Extending a lower bound as orbitals are added: 6 electrons in 5 orbitals of [Cl···H···OOH]⁻ with H1 1.28 Å from Cl and 2.26 Å from O3

The reacting complex [Cl···H···OOH]⁻, with H1 1.28 Å from Cl and 2.26 Å from O3, in a straight line. Bond lengths in Å: O3–O4 1.42. We keep 6 electrons in 5 localized RHF/6-31G* orbitals, and freeze the other 30. Filled in the mean field: 1 = p(O3), 2 = σ(O3–O4), 3 = s(O3). Empty: 4 = σ*(O3–O4), 5 = σ*(H1–Cl).

Let a_p and b_p remove an up and a down electron from orbital p, and E_pq = a_p†a_q + b_p†b_q. Then H = Σ h_pq E_pq + ½ Σ (pq|rs) (E_pq E_rs − δ_qr E_ps) is defined by these rounded integrals, with h_pq = h_qp and (pq|rs) = (qp|rs) = (rs|pq). Any others are set to zero. That can drop small repulsion integrals. With that and the rounding, this H is only a model of the active space. Energies are in millihartree.
h11 = −3186, h22 = −3321, h33 = −3818, h44 = −2799, h55 = −782, h12 = 8, h13 = −19, h14 = 1, h15 = −332, h23 = −351, h24 = −551, h25 = −23, h34 = −108, h35 = 119, h45 = −4
(11|11) = 725, (11|22) = 518, (11|33) = 716, (11|44) = 597, (11|55) = 246, (22|22) = 773, (22|33) = 504, (22|44) = 698, (22|55) = 199, (33|33) = 803, (33|44) = 617, (33|55) = 235, (44|44) = 724, (44|55) = 209, (55|55) = 568
(12|12) = 23, (13|13) = 139, (14|14) = 30, (15|15) = 22, (23|23) = 36, (24|24) = 210, (34|34) = 85, (35|35) = 7, (45|45) = 2
(11|12) = −3, (11|13) = 5, (11|15) = 83, (11|23) = 30, (11|24) = 159, (11|25) = 4, (11|34) = 13, (11|35) = −26, (11|45) = 4, (22|13) = 3, (22|15) = 54, (22|23) = 48, (22|24) = −52, (22|25) = 6, (22|34) = 90, (22|35) = −15, (22|45) = −2, (33|12) = −2, (33|13) = 7, (33|14) = −2, (33|15) = 84, (33|23) = −5, (33|24) = 179, (33|25) = 6, (33|34) = −48, (33|35) = −34, (33|45) = 8, (44|12) = −2, (44|13) = 5, (44|15) = 68, (44|23) = 36, (44|24) = 42, (44|25) = 6, (44|34) = 57, (44|35) = −23, (55|12) = −5, (55|13) = −34, (55|15) = −40, (55|24) = 22, (55|25) = −7, (55|34) = −5, (55|35) = 5, (55|45) = 2
(12|13) = 25, (12|14) = 23, (12|25) = 4, (12|35) = 4, (12|45) = 5, (13|14) = 22, (13|15) = 3, (13|24) = 2, (13|25) = 5, (13|35) = 22, (13|45) = 5, (14|25) = 4, (14|35) = 4, (14|45) = 6, (15|23) = 6, (15|24) = 26, (15|25) = 2, (15|34) = 4, (15|35) = −7, (23|24) = 27, (23|34) = 50, (23|45) = −2, (24|34) = −11, (24|35) = −10, (24|45) = 4, (34|35) = 4, (34|45) = −5

We have numbered the empty orbitals roughly in order of falling occupation, from a preliminary diagonalization of the whole active space. We begin with orbitals 1 to 4, dropping every term of H that has another, and then bring back orbital 5. H, E₀, the operators and the sums over orbitals always refer to the orbitals kept so far.

E₀ is the lowest energy of this finite-basis H for 6 electrons with total spin 0. ⟨H⟩ is linear in the moments γ_pq = ⟨E_pq⟩ and Γ(pq|rs) = ⟨E_pq E_rs⟩ − δ_qr γ_ps, the spin-free one- and two-electron reduced density matrices (RDMs). As H is real, we can take the state to be real, with γ_pq = γ_qp and Γ(pq|rs) = Γ(rs|pq) = Γ(qp|sr). Minimizing ⟨H⟩ over all values of the moments that meet a chosen set of necessary conditions is a semidefinite program, and gives a lower bound (the variational 2-RDM method, or bootstrap).

Our operators are the excitations E_pq, the triplet excitations M_pq = √6 b_p†a_q, the singlet pairs S_pq = b_q a_p + b_p a_q, the triplet pairs T_pq = √6 a_q a_p, the hole pairs S† and T†, and c_p = √2 a_p and c†. The square roots only clear fractions. Averaging a state over all directions of its spin leaves γ and Γ unchanged, so we always do so, for trial states too. Then γ and Γ determine the averages of our operators' products. Normal ordering gives
⟨E_pq†E_rs⟩ = δ_pr γ_qs + Γ(qp|rs)
⟨M_pq†M_rs⟩ = 3δ_pr γ_qs − Γ(qp|rs) − 2Γ(qs|rp)
⟨S_pq†S_rs⟩ = Γ(pr|qs) + Γ(ps|qr)
⟨T_pq†T_rs⟩ = Γ(pr|qs) − Γ(ps|qr)
For holes, add 2δ_pq w_rs + 2δ_rs w_pq − δ_ps w_rq − δ_rq w_ps to each Γ(pq|rs), where w = δ − γ.

The N-representability conditions that we impose are:
- Sum rules, two for the number of electrons and one for the total spin: Σ γ_pp = 6, Σ_r Γ(pq|rr) = 5γ_pq and Σ_r Γ(pr|rq) = −γ_pq.
- Box bounds: 0 ≤ γ_pp ≤ 2, 0 ≤ Γ(pp|qq) ≤ 4, and any other γ is within ±1 and Γ within ±2.
- ⟨A†A⟩ ≥ 0 for each single operator A above.
- The square O†O has ⟨O†O⟩ ≥ 0 for every real combination O of the operators in a chosen basis, so that their moment matrix ⟨A†B⟩ is positive semidefinite. It has a block for each type of operator, and the constant 1 counts as type E. Complete blocks give the P (S, T), Q (S†, T†) and G (E, M) conditions. With only two holes, as at the start, Q alone would already be exact.

This H is small enough to diagonalize, so we do that first. To make a trial state, we take the main kets of the exact lowest state, and optimize and round their amplitudes. This trial state, which we don't normalize, gives an upper bound. In its kets, pq creates the singlet pair a_p†b_q† + a_q†b_p†, and pp creates a_p†b_p†.
ψ = 200|11 22 33⟩ − 27|11 33 44⟩ − 8|11 22 44⟩ − 6|11 23 44⟩ − 5|22 33 44⟩ + 2|11 24 33⟩
Its energy is U ≈ −11825.886, and its correlation energy, counted from its first ket, is 33. The orbitals hold 2.00, 1.96, 2.00 and 0.04 electrons. By the gap we mean U minus the lower bound, and by a gain or loss a rise or fall of the lower bound. We also solve with complete blocks beforehand, and use that bound and E₀ to judge our progress and decide when to stop.

We start with an empty basis. The bound is then −16622.

At each step we look for single operators or small groups that would rule out the current minimizer, and shortlist them, mainly by cheap estimates that use ψ. We try each candidate by solving again, and keep the one that raises the bound most per operator. Those that we show or work through are picked afterwards: the winner, and a sample that favours large gains and violations. Choices are made before rounding, and ties or very near ties are broken arbitrarily. Gains, losses and computed bounds follow from the rounded gaps, so a very small gain or loss shows as zero. Moments, matrix entries, weights and other diagnostics are each rounded from unrounded values, so they can disagree in the last digits, or show as zero when small. Numbers are computed in floating point unless they are called proved. Proved bounds are rounded outwards, and the windows between them come from the printed numbers, as do percentages. By the minimizer we mean the optimal moments, taken near their analytic centre if they aren't unique.

The dual solution is a certificate: it writes ⟨H⟩ as the bound plus nonnegative terms, such as weighted squares. A term's slack is its value in ψ, so the slacks add up to the gap and show where the bound, or ψ, falls short. In a tight certificate, an operator's square can therefore have a large weight only if the operator nearly annihilates ψ. A certificate's split into squares isn't unique, so squares that we quote in different places can come from different splits.

Step 1. The gap is 4796. We try 22 candidates, and show 10.
(a) The minimizer has Γ(22|24) = 2 (0.02 in ψ; coefficient −104 in ⟨H⟩, counting every term with this moment), γ22 = 2, γ24 = 0, γ44 = 0, Γ(22|22) = 2, Γ(22|44) = 0 and Γ(24|42) = 0. For O = M22 + M24,
⟨O†O⟩ = [3γ22 − 3Γ(22|22)] + [3γ44 − 2Γ(22|44) − Γ(24|42)] + 2[3γ24 − 3Γ(22|24)] = 0.00 + 0.00 − 12.00 = −12.00, against 0.1 in ψ.
Adding M22 and M24 would constrain Γ(22|24), whose box-bound term has slack 523. They gain 923.
(b) The minimizer has Γ(23|34) = −2 (−0.02 in ψ; coefficient 100 in ⟨H⟩), Γ(24|33) = −2 (0.03 in ψ; coefficient 358 in ⟨H⟩), γ33 = 2 and Γ(33|33) = 2. For O = M24 − M33,
⟨O†O⟩ = [3γ44 − 2Γ(22|44) − Γ(24|42)] + [3γ33 − 3Γ(33|33)] + 2[2Γ(23|34) + Γ(24|33)] = 0.00 + 0.00 − 12.00 = −12.00, against 0.1 in ψ.
Adding M24 and M33 would constrain Γ(24|33) and Γ(23|34), whose box-bound terms have slack 300 + 298 = 598. They gain 641.
(c) For O = S22† − S24†,
⟨O†O⟩ = [4 − 4γ22 + 2Γ(22|22)] + [2 − γ22 − γ44 + Γ(22|44) + Γ(24|42)] − 2[2Γ(22|24) − 2γ24] = 0.00 + 0.00 − 8.00 = −8.00, against 0.06 in ψ.
Adding S22† and S24† would constrain Γ(22|24), whose box-bound term has slack 523. They gain 923.
Gains from other candidates: M12 and M14 → 482; M21 and M22 → 12; M21, M22 and M23 → 114; M22, M23 and M24 → 1142; M23 and M43 → 447; S22, S24 and S44 → 1376; S23† and S34† → 733.
We keep M22 and M24. Since M24 puts an electron into the nearly full σ(O3–O4), it nearly annihilates ψ, and its square averages to only 0.11 there. The new certificate has M24 in the square of M24 + 0.97 M22, with weight 81.

In tables, O combines the new operators, and perhaps some already in the basis, so that its square has a negative average at the minimizer.

Steps 2 to 16, showing only what we keep:
step | gap | add | O | ⟨O†O⟩ | in ψ | gain
2 | 3873 | M44 | M24 + M44 | −12 | 0.1 | 573
3 | 3300 | M42 | M24 − 0.6 M42 | −5.0 | 1.3 | 394
4 | 2906 | M23 | M22 − M23 | −12 | 0.1 | 377
5 | 2529 | M34 | M34 − M44 | −12 | <0.1 | 618
6 | 1911 | M11 | M11 − M34 | −12 | <0.1 | 628
7 | 1283 | M32 | M32 − 0.8 M23 | −8.3 | 0.13 | 385
8 | 898 | S11†, S33†, S44† | S11† + S33† + 0.7 S44† | −17 | 1.6 | 502
9 | 396 | S23† | S11† + S23† | −8.0 | <0.01 | 100
10 | 296.2 | S24† | S11† + S24† | −8.0 | <0.01 | 94.2
11 | 202.0 | S34† | S11† + S34† | −8.0 | <0.01 | 89.3
12 | 112.7 | S22† | S11† + S22† | −7.9 | 0.10 | 48.0
13 | 64.7 | M21 | M21 − M22 | −17 | 0.1 | 25.7
14 | 39.0 | M13 | M11 + M13 | −12 | <0.1 | 9.3
15 | 29.66 | M14 | M14 − M44 | −10 | <0.1 | 15.08
16 | 14.58 | S14† | S14† + S23† | −2.0 | <0.01 | 13.95

With 19 operators added, the gap is 0.632. We stop here to keep the program small. We try removing each operator in turn, but drop none.

The sum-of-squares certificate for the conditions that we chose, rounded to rational numbers and verified in exact arithmetic, proves E₀ ≥ −11826.518.

With the trial state, we have proved −11826.518 ≤ E₀ ≤ −11825.885, a window of 0.633, or 1.9% of ψ's correlation energy. Our earlier diagonalization gave E₀ ≈ −11825.967, so the lower bound is off by 0.551 and the upper by 0.082.

Now bring back orbital 5, σ*(H1–Cl). That can lower E₀, so the last lower bound need not hold.

As before, we first diagonalize H, solve with complete blocks, and make a trial state:
ψ = 1000|11 22 33⟩ − 133|11 33 44⟩ − 40|11 22 44⟩ − 31|11 23 44⟩ − 26|22 33 44⟩ − 18|15 24 33⟩ − 15|15 22 33⟩ − 15|22 33 55⟩ + 13|11 24 33⟩ + 9|14 22 33⟩ + 5|11 24 35⟩ − 5|14 25 33⟩ − 4|11 25 33⟩ + 3|11 22 35⟩ − 3|13 22 55⟩ + 3|15 33 44⟩ − 2|11 22 45⟩ − 2|11 22 55⟩ − 2|14 22 35⟩ − 2|24 33 55⟩ + 2|33 44 55⟩ + |15 23 44⟩
Its energy is U ≈ −11827.984, and its correlation energy, counted from its first ket, is 35. The orbitals hold 2.00, 1.96, 1.99, 0.04 and 0.00 electrons, each rounded separately.

With the basis that we have, the bound is −14583.

No operator in the basis acts on the new orbital yet. So for as long as box bounds account for over 30% of the gap, we try whole classes of operators that do, and keep the class that gains most per operator if it closes at least a fifth of the gap. The gap is 2755.
Terms with most slack, taking at most one from each block: 251(2 − Γ(24|55)) has 502; 227(2 − Γ(15|55)) has 454; 70(2 − Γ(13|55)) has 141.
The off-diagonal moments that lower the minimizer's energy most, relative to ψ, are Γ(11|24) = −1.95 (0.04 in ψ; coefficient 318 in ⟨H⟩), Γ(11|15) = −2 (−0.03 in ψ; coefficient 166 in ⟨H⟩) and Γ(15|33) = −2 (−0.06 in ψ; coefficient 168 in ⟨H⟩).
add | gain
E15, E25, E35, E45 | 388
E15, E25, E35, E45, E51, E52, E53, E54, E55 | 1012
E51, E52, E53, E54 | 91
M15, M25, M35, M45 | 1543
M15, M25, M35, M45, M51, M52, M53, M54, M55 | 2676
M51, M52, M53, M54 | 772
S15, S25, S35, S45, S55 | 949
S15†, S25†, S35†, S45†, S55† | 1125
T15, T25, T35, T45 | 578
T15†, T25†, T35†, T45† | 200
We keep M15, M25, M35 and M45.

The gap is 1212.
Slack in each block or other part of the certificate, leaving out any that rounds to zero: box bounds 1177, single operators 3, M 18, S† 14.
Off the diagonal, the energy is lowered most by γ15 = 0.85 (−0.03 in ψ; coefficient −664 in ⟨H⟩), Γ(15|33) = −2 (−0.06 in ψ; coefficient 168 in ⟨H⟩), γ24 = 0.19 (0.02 in ψ; coefficient −1102 in ⟨H⟩) and Γ(15|55) = 2 (0.00 in ψ; coefficient −80 in ⟨H⟩).
add | gain
E15, E25, E35, E45 | 42
E15, E25, E35, E45, E51, E52, E53, E54, E55 | 758
E51, E52, E53, E54 | 8
M51, M52, M53, M54 | 559
M51, M52, M53, M54, M55 | 1133
S15, S25, S35, S45, S55 | 717
S15†, S25†, S35†, S45†, S55† | 557
T15, T25, T35, T45 | 43
T15†, T25†, T35†, T45† | 21
We keep M51, M52, M53, M54 and M55.

Steps 1 and 2, showing only what we keep:
step | gap | add | O | ⟨O†O⟩ | in ψ | gain
1 | 79.2 | M31 | M35 − 0.9 M31 | −1.7 | 0.01 | 34.5
2 | 44.7 | M12 | M35 − 0.8 M12 | −0.28 | 0.006 | 5.3

If a square averages to −v at the minimizer, forcing it up to zero should raise the bound by about kv²/2, where k is its stiffness. A new operator often gains more than that, since it allows other squares too. One extra solve gives the stiffness of every square: 1/k = gᵀ(∇²Φ)⁻¹g, where g is the gradient of that average with respect to the independent moments, and Φ = −μ Σ log det is the interior-point solver's barrier, summed over the blocks and scalar inequalities, at the central path's point with μ = gap/200. These estimates can be a poor guide, so we leave them out at steps where box bounds account for much of the gap.

Step 3. The gap is 39.4. We try 22 candidates, and show 7.
(a) The minimizer has Γ(15|24) = −0.92 (−0.06 in ψ; coefficient 52 in ⟨H⟩), Γ(14|25) = 0.67 (0.02 in ψ; coefficient 8 in ⟨H⟩), Γ(11|22) = 3.69, Γ(12|21) = −1.85, Γ(44|55) = 0.17 and Γ(45|54) = −0.02. For O = T45 − 0.3 T12,
⟨O†O⟩ = [Γ(44|55) − Γ(45|54)] + 0.09[Γ(11|22) − Γ(12|21)] − 0.6[Γ(14|25) − Γ(15|24)] = 0.19 + 0.50 − 0.95 = −0.26, against 0.48 in ψ.
Adding T12 and T45 would give the enlarged matrix the lowest eigenvalue −0.24, whose eigenvector's square has stiffness 140, which suggests a gain of 4.0. They gain 4.8.
(b) The minimizer has γ11 = 1.87, γ44 = 0.11, γ55 = 0.12, Γ(15|15) = −0.21, Γ(15|42) = −0.05, Γ(15|51) = 0.05 and Γ(24|42) = −0.02. For O = E24 + 0.4 E51 + 0.3 E15,
⟨O†O⟩ = [γ44 + Γ(24|42)] + 0.16[γ11 + Γ(15|51)] + 0.09[γ55 + Γ(15|51)] + 0.8Γ(15|24) + 0.6Γ(15|42) + 0.24Γ(15|15) = 0.09 + 0.31 + 0.02 − 0.74 − 0.03 − 0.05 = −0.40, against 0.31 in ψ.
Adding E15, E24 and E51 would give eigenvalue −0.32 and stiffness 200, so we expect 10. They gain 15.1.
Gains from other candidates: E24, E42 and E51 → 18.7; E24 and E51 → 11.4; M41 → 4.7; S15 and S55 → 5.7; S15† → 0.8.
We keep E24, E42 and E51.

Step 4. The gap is 20.70. We try 39 candidates, and show 8.
Slack by part: box bounds 0.1, single operators 0.2, E 4.1, M 13.8, S† 2.5.
Terms with most slack: the square of M34 − 0.54 M11 − 0.41 M44 − 0.27 M24 + … with weight 92 has 5; the square of E24 + 0.15 E42 + 0.13 E51 with weight 179 has 4.2.
(a) The minimizer has γ44 = 0.075 (0.044 in ψ) and γ23 = 0.027 (0.011 in ψ; coefficient −702 in ⟨H⟩). For A = T24† and B = T34†,
⟨A†A⟩ = 6 − 3γ22 − 3γ44 + Γ(22|44) − Γ(24|42) = 0
⟨A†B⟩ = −3γ23 + Γ(23|44) − Γ(24|43) = −0.060, ⟨B†B⟩ = 6 − 3γ33 − 3γ44 + Γ(33|44) − Γ(34|43) = 0.03
So O = A + 0.8B has ⟨O†O⟩ = −0.077, against 0.0004 in ψ.
Adding T24† and T34† would give eigenvalue −0.045 and stiffness 920, so we expect 0.93. They gain 2.49.
(b) The minimizer has Γ(15|24) = −0.24 (−0.06 in ψ; coefficient 52 in ⟨H⟩) and Γ(15|42) = −0.06 (0.01 in ψ; coefficient 52 in ⟨H⟩). For A = E24, B = E15, C = E42 and D = E51,
⟨A†A⟩ = γ44 + Γ(24|42) = 0.08
⟨A†B⟩ = Γ(15|42) = −0.055, ⟨B†B⟩ = γ55 + Γ(15|51) = 0.08
⟨A†C⟩ = Γ(24|24) = −0.29, ⟨B†C⟩ = Γ(15|24) = −0.24, ⟨C†C⟩ = γ22 + Γ(24|42) = 1.93
⟨A†D⟩ = Γ(15|24) = −0.24, ⟨B†D⟩ = Γ(15|15) = −0.21, ⟨C†D⟩ = Γ(15|42) = −0.06, ⟨D†D⟩ = γ11 + Γ(15|51) = 1.95
So O = A + 0.9B + 0.3C + 0.2D has ⟨O†O⟩ = −0.18, against 0.090 in ψ.
Adding E15 would give eigenvalue −0.10 and stiffness 620, so we expect 3.1. It gains 5.57.
(c) The minimizer has Γ(24|35) = 0.322 (0.02 in ψ; coefficient −20 in ⟨H⟩), Γ(35|53) = −0.040 (0.00 in ψ; coefficient 7 in ⟨H⟩), γ22 = 1.93, γ55 = 0.074 and Γ(24|42) = 0.00. For O = E35 − 0.2 E42,
⟨O†O⟩ = [γ55 + Γ(35|53)] + 0.04[γ22 + Γ(24|42)] − 0.4Γ(24|35) = 0.0340 + 0.0772 − 0.1288 = −0.0176, against 0.071 in ψ.
Adding E35 would give eigenvalue −0.085 and stiffness 650, so we expect 2.3. It gains 4.26.
Gains from other candidates: E15, E53 and E55 → 10.86; E53 → 3.42; M41 → 1.63; S12† → 1.20; S15† → 0.61.
We keep E15, which moves an electron from σ*(H1–Cl) to p(O3). Since E15 takes an electron from the nearly empty σ*(H1–Cl), it nearly annihilates ψ, and its square averages to only 0.0033 there. The new certificate has E15 in the square of E24 + 0.34 E15 + 0.17 E42 + 0.1 E51, with weight 143, and its cross terms with E15 supply 17 of the coefficient 52 of Γ(15|24) in ⟨H⟩.

Step 5. The gap is 15.13. We try 38 candidates, and show 11.
Terms with most slack: the square of M34 − 0.59 M11 − 0.5 M44 − 0.38 M55 + … with weight 100 has 3.8; the square of E24 + 0.34 E15 + 0.17 E42 + 0.1 E51 with weight 143 has 1.9; the square of S33† + 0.68 S22† + 0.35 S11† + 0.28 S23† + … with weight 118 has 1.5.
(a) The minimizer has Γ(24|35) = 0.31 (0.02 in ψ; coefficient −20 in ⟨H⟩), γ22 = 1.95, γ44 = 0.06, γ55 = 0.06, Γ(24|24) = −0.28, Γ(24|42) = 0.00, Γ(24|53) = 0.021 and Γ(35|53) = −0.03. For O = E35 − 0.8 E24 − 0.3 E42,
⟨O†O⟩ = [γ55 + Γ(35|53)] + 0.64[γ44 + Γ(24|42)] + 0.09[γ22 + Γ(24|42)] − 1.6Γ(24|53) − 0.6Γ(24|35) + 0.48Γ(24|24) = 0.030 + 0.038 + 0.176 − 0.034 − 0.186 − 0.134 = −0.110, against 0.069 in ψ.
Adding E35 would give eigenvalue −0.077 and stiffness 740, so we expect 2.2. It gains 3.12.
(b) The minimizer has Γ(24|35) = 0.31 (0.02 in ψ; coefficient −20 in ⟨H⟩) and Γ(33|44) = 0.095 (0.079 in ψ). For A = M34, B = M43, C = M52 and D = M42,
⟨A†A⟩ = 3γ44 − 2Γ(33|44) − Γ(34|43) = 0.043
⟨A†B⟩ = −3Γ(34|34) = 0.40, ⟨B†B⟩ = 3γ33 − 2Γ(33|44) − Γ(34|43) = 5.80
⟨A†C⟩ = −2Γ(24|35) − Γ(25|34) = −0.39, ⟨B†C⟩ = −2Γ(23|45) − Γ(25|43) = −0.01, ⟨C†C⟩ = 3γ22 − 2Γ(22|55) − Γ(25|52) = 5.70
⟨A†D⟩ = −3Γ(24|34) = −0.25, ⟨B†D⟩ = 3γ23 − 2Γ(23|44) − Γ(24|43) = 0.03, ⟨C†D⟩ = −2Γ(22|45) − Γ(24|52) = 0.01, ⟨D†D⟩ = 3γ22 − 2Γ(22|44) − Γ(24|42) = 5.81
So O = A − 0.07B + 0.07C + 0.04D has ⟨O†O⟩ = −0.022, against 0.031 in ψ.
Adding M43 would give eigenvalue −0.062 and stiffness 11, so we expect 0.02. It gains 3.59.
Gains from other candidates: E34 → 0.09; E53 → 3.21; E55 → 2.81; M41 → 1.56; S15 and S55 → 3.82; S13† → 0.68; S15† → 1.05; T15† and T24† → 0.49; T15† and T35† → 1.08.
We keep M43, which moves an electron from s(O3) to σ*(O3–O4) and flips its spin. To see why M34 and M43 go together, note that M34|11 22 44⟩ = −M43|11 22 33⟩. These kets have amplitudes −40 and 1000 in ψ, so they cancel in M34 − 0.04 M43. Its square averages to 0.0058 in ψ, against 0.015 for M34 alone.

Step 6. The gap is 11.54. We try 35 candidates, and show 8.
add | lowest eigenvector of the enlarged matrix | eigenvalue −v | eigenvector's square in ψ | k | kv²/2 | gain
E31, E44, E55 | 0.6 E55 − 0.5 E31 − 0.4 E24 − 0.4 E44 + … | −0.047 | 0.015 | 1300 | 1.4 | 3.12
E35 | 0.8 E35 − 0.6 E24 − 0.2 E42 + 0.07 E15 + … | −0.059 | 0.020 | 1100 | 1.9 | 2.61
E55 | 0.8 E24 − 0.5 E55 + 0.4 E15 + 0.1 E42 + … | −0.026 | 0.0091 | 2400 | 0.81 | 2.25
M41 | 0.7 M14 + 0.3 M25 − 0.3 M45 − 0.1 M41 + … | −0.083 | 0.054 | 220 | 0.76 | 2.03
S15, S55 | 0.8 S55 − 0.6 S15 | −0.048 | 0.0006 | 2400 | 2.8 | 3.66
S15† | 0.5 S15† + 0.5 S11† − 0.4 S22† + 0.4 S33† + … | −0.025 | 0.0065 | 2400 | 0.75 | 1.08
T15†, T24† | 0.7 T15† − 0.7 T24† | −0.056 | 0.0030 | 230 | 0.36 | 0.53
T15†, T24†, T35† | 0.8 T15† − 0.5 T35† − 0.4 T24† | −0.072 | 0.0069 | 380 | 1.0 | 2.13
We keep E35, which moves an electron from σ*(H1–Cl) to s(O3). The new certificate has E35 in the square of E24 − 0.73 E35 + 0.16 E42 − 0.09 E15 + …, with weight 64, and its cross terms with E35 supply −15 of the coefficient −20 of Γ(24|35) in ⟨H⟩.

Step 7. The gap is 8.93. We try 34 candidates.
Slack by part: box bounds 0.1, single operators 0.6, E 1.8, M 5.6, S† 0.8.
Terms with most slack: the square of M12 + 0.81 M54 − 0.76 M14 − 0.7 M32 + … with weight 20 has 1.9; the square of E24 + 0.24 E15 − 0.24 E35 + 0.16 E42 + … with weight 183 has 1.8.
As a check, we then solve for each operator not yet in block E, with these gains: the constant → 0.08; E11 → 0.01; E12 → 0.01; E13 → 0.05; E14 → 0.10; E21 → 0.03; E22 → 0.08; E23 → 0.22; E25 → 0.09; E31 → 0.01; E32 → 0.08; E33 → 0.05; E34 → 0.02; E41 → 0.18; E43 → 0.38; E44 → 0.18; E45 → 0.04; E52 → 0.01; E53 → 0.50; E54 → 0.00; E55 → 1.77.
And for each not yet in block M: M33 → 0.00; M41 → 1.85.
And for each not yet in block S†: S12† → 0.46; S13† → 0.17; S15† → 0.70; S25† → 0.01; S35† → 0.18; S45† → 0.23; S55† → 0.68.
The best of these is also the best of our candidates. We keep M41, which moves an electron from p(O3) to σ*(O3–O4) and flips its spin.

Step 8. The gap is 7.08. We try 34 candidates, and show 9.
add | eigenvector | −v | in ψ | k | kv²/2 | gain
E14 | 0.9 E24 + 0.3 E15 + 0.2 E14 + 0.1 E42 + … | −0.0014 | 0.0070 | 12000 | 0.01 | 0.05
E25 | 0.8 E35 + 0.4 E15 + 0.3 E25 − 0.08 E24 + … | −0.0037 | 0.00071 | 5000 | 0.03 | 0.08
E53 | 0.9 E24 − 0.3 E35 + 0.2 E15 − 0.05 E53 + … | −0.0050 | 0.011 | 28000 | 0.35 | 0.58
E54 | 0.9 E24 + 0.2 E54 + 0.2 E15 − 0.2 E35 + … | −0.0018 | 0.0087 | 5800 | 0.01 | 0.04
E55 | 0.8 E24 − 0.5 E55 + 0.3 E15 + 0.1 E42 + … | −0.028 | 0.0067 | 1900 | 0.74 | 2.13
S11, S15, S55 | 0.9 S55 − 0.5 S15 + 0.04 S11 | −0.042 | 0.0047 | 2500 | 2.2 | 3.17
S15, S55 | 0.8 S55 − 0.5 S15 | −0.037 | 0.0005 | 2600 | 1.8 | 2.43
S15† | 0.5 S15† − 0.5 S22† + 0.5 S33† + 0.4 S11† + … | −0.019 | 0.0010 | 1200 | 0.22 | 0.55
T15†, T35† | 0.7 T15† − 0.7 T35† | −0.055 | 0.010 | 1000 | 1.5 | 1.45
We keep E55, which counts the electrons in σ*(H1–Cl). The new certificate has E55 in the square of E24 − 0.32 E55 + 0.24 E15 + 0.06 E51 + …, with weight 230, and its cross terms with E55 supply −43 of the coefficient −80 of Γ(15|55) in ⟨H⟩.

Step 9. The gap is 4.95. We try 32 candidates, and show 7.
Terms with most slack: the square of E24 − 0.31 E55 + 0.22 E15 − 0.16 E35 + … with weight 233 has 1.1; the square of M15 + 0.62 M55 + 0.42 M44 − 0.41 M35 + … with weight 54 has 1.1; the square of S24† + 0.52 S23† − 0.14 S22† + 0.13 S34† + … with weight 168 has 0.34.
add | eigenvector | −v | in ψ | k | kv²/2 | gain
1 | 0.7 E15 + 0.6 E35 − 0.4 E24 + 0.05 + … | −0.0021 | 0.0011 | 19000 | 0.04 | 0.07
E31 | 0.7 E31 − 0.5 E55 + 0.4 E24 + 0.3 E15 + … | −0.0076 | 0.0036 | 8200 | 0.24 | 0.31
E43 | 0.9 E24 − 0.4 E35 − 0.2 E55 − 0.03 E43 + … | −0.0022 | 0.0018 | 130000 | 0.31 | 0.44
S15, S55 | 0.8 S55 − 0.6 S15 | −0.016 | 0.0005 | 3100 | 0.40 | 0.89
S15† | 0.6 S33† + 0.5 S15† + 0.5 S24† + 0.3 S11† + … | −0.0066 | 0.00089 | 9000 | 0.20 | 0.42
S55† | 0.7 S33† + 0.6 S11† + 0.3 S22† + 0.06 S55† + … | −0.010 | 0.0091 | 3700 | 0.19 | 0.39
T15†, T35† | 0.7 T15† − 0.7 T35† | −0.026 | 0.010 | 1400 | 0.47 | 0.58
We keep S15 and S55.

Step 10. The gap is 4.06. We try 43 candidates, and show 8.
Slack by part: single operators 0.17, E 1.05, M 2.36, S 0.06, S† 0.42.
add | eigenvector | −v | in ψ | k | kv²/2 | gain
E11 | 0.8 E24 − 0.4 E35 − 0.3 E15 − 0.019 E11 + … | −0.0010 | 0.0021 | 35000 | 0.02 | 0.10
E43 | 0.9 E24 − 0.4 E35 − 0.2 E55 − 0.03 E43 + … | −0.0022 | 0.0019 | 110000 | 0.27 | 0.43
E45 | 0.6 E15 + 0.6 E35 + 0.4 E45 + 0.2 E24 + … | −0.0019 | 0.0011 | 4800 | 0.01 | 0.03
S11 | S55 − 0.05 S15 + 0.04 S11 | −0.0064 | 0.0038 | 11000 | 0.23 | 0.48
S13 | S55 − 0.3 S15 − 0.04 S13 | −0.0024 | 0.0024 | 26000 | 0.07 | 0.17
S33 | 0.9 S55 − 0.3 S15 + 0.02 S33 | −0.0016 | 0.0018 | 47000 | 0.06 | 0.12
S55† | 0.7 S33† + 0.7 S11† + 0.1 S22† + 0.05 S55† + … | −0.0075 | 0.0056 | 7400 | 0.21 | 0.33
T15†, T25†, T35† | 0.7 T35† − 0.7 T15† + 0.2 T25† | −0.015 | 0.0051 | 1800 | 0.20 | 0.26
We keep S11, which takes a singlet pair from p(O3). Note that S55|22 33 55⟩ = S11|11 22 33⟩. These kets have amplitudes −15 and 1000 in ψ, so they cancel in S55 + 0.015 S11. Its square averages to 0.00011 in ψ, against 0.0010 for S55 alone. The new certificate has S11 in the square of S55 − 0.29 S15 + 0.023 S11, with weight 148, and its cross terms with S11 supply 13 of the coefficient 22 of Γ(15|15) in ⟨H⟩.

Step 11. The gap is 3.58. We try 42 candidates, and show 7.
Terms with most slack: the square of E24 + 0.23 E15 − 0.19 E55 − 0.17 E35 + … with weight 230 has 1.0; the square of M35 − 0.62 M11 − 0.59 M44 − 0.49 M24 + … with weight 35 has 0.6; the square of S24† + 0.4 S34† + 0.4 S23† − 0.25 S22† + … with weight 166 has 0.33.
add | eigenvector | −v | in ψ | k | kv²/2 | gain
E13 | 0.8 E24 − 0.3 E55 + 0.3 E13 + 0.2 E15 + … | −0.00034 | 0.0029 | 32000 | <0.01 | 0.01
E22 | E24 − 0.2 E35 + 0.1 E42 − 0.02 E22 + … | −0.00093 | 0.0031 | 76000 | 0.03 | 0.09
E34 | 0.7 E24 + 0.6 E34 + 0.3 E15 − 0.3 E35 + … | −0.0026 | 0.0022 | 11000 | 0.04 | 0.10
E43 | 0.9 E24 − 0.3 E35 − 0.1 E55 − 0.03 E43 + … | −0.0022 | 0.0021 | 170000 | 0.41 | 0.43
S13 | S55 − 0.1 S15 − 0.04 S13 + 0.03 S11 | −0.0036 | 0.0037 | 15000 | 0.10 | 0.24
S25 | 0.9 S55 − 0.3 S25 − 0.3 S15 + … | −0.0011 | 0.00076 | 13000 | 0.01 | 0.04
S55† | 0.7 S33† + 0.6 S11† − 0.1 S24† + 0.04 S55† + … | −0.0047 | 0.0026 | 13000 | 0.14 | 0.21
We keep E43, which moves an electron from s(O3) to σ*(O3–O4).

With 23 operators added, the gap is 3.15. We stop here to keep the program small. We try removing each operator in turn, and drop S14†, which adds little. The gap is then 3.17.

The sum-of-squares certificate for the conditions that we chose, rounded to rational numbers and verified in exact arithmetic, proves E₀ ≥ −11831.16. These are some of its main squares:
weight | operator | slack
273 | E24 − 0.18 E55 + 0.18 E15 + 0.15 E42 + … | 0.51
150 | M22 + 0.87 M44 + 0.71 M11 + 0.63 M55 + … | 0.13
145 | M34 − 0.28 M11 − 0.26 M32 − 0.24 M44 + … | 0.20
92 | S22† + 0.78 S33† + 0.67 S23† + 0.28 S11† + … | 0.02
79 | M24 − 0.28 M55 − 0.18 M15 − 0.13 M42 + … | 0.13
Note that E24|11 33 44⟩ = E42|11 22 33⟩. These kets have amplitudes −133 and 1000 in ψ, so they cancel in E24 + 0.13 E42. Its square averages to 0.0047 in ψ, against 0.039 for E24 alone.

With the trial state, we have proved −11831.16 ≤ E₀ ≤ −11827.98, a window of 3.18, or 9.1% of ψ's correlation energy. Our earlier diagonalization gave E₀ ≈ −11828.04, so the lower bound is off by 3.12 and the upper by 0.06.

Here is a summary, with the gaps that complete blocks would leave, alone and with the T1 and T2 conditions (⟨O†O + OO†⟩ ≥ 0 for every cubic O):
orbitals | operators kept | gap | with P, Q and G | with T1 and T2 too
4 | 19 | 0.632 | 0.081 | 0.081
5 | 41 | 3.17 | 0.373 | 0.056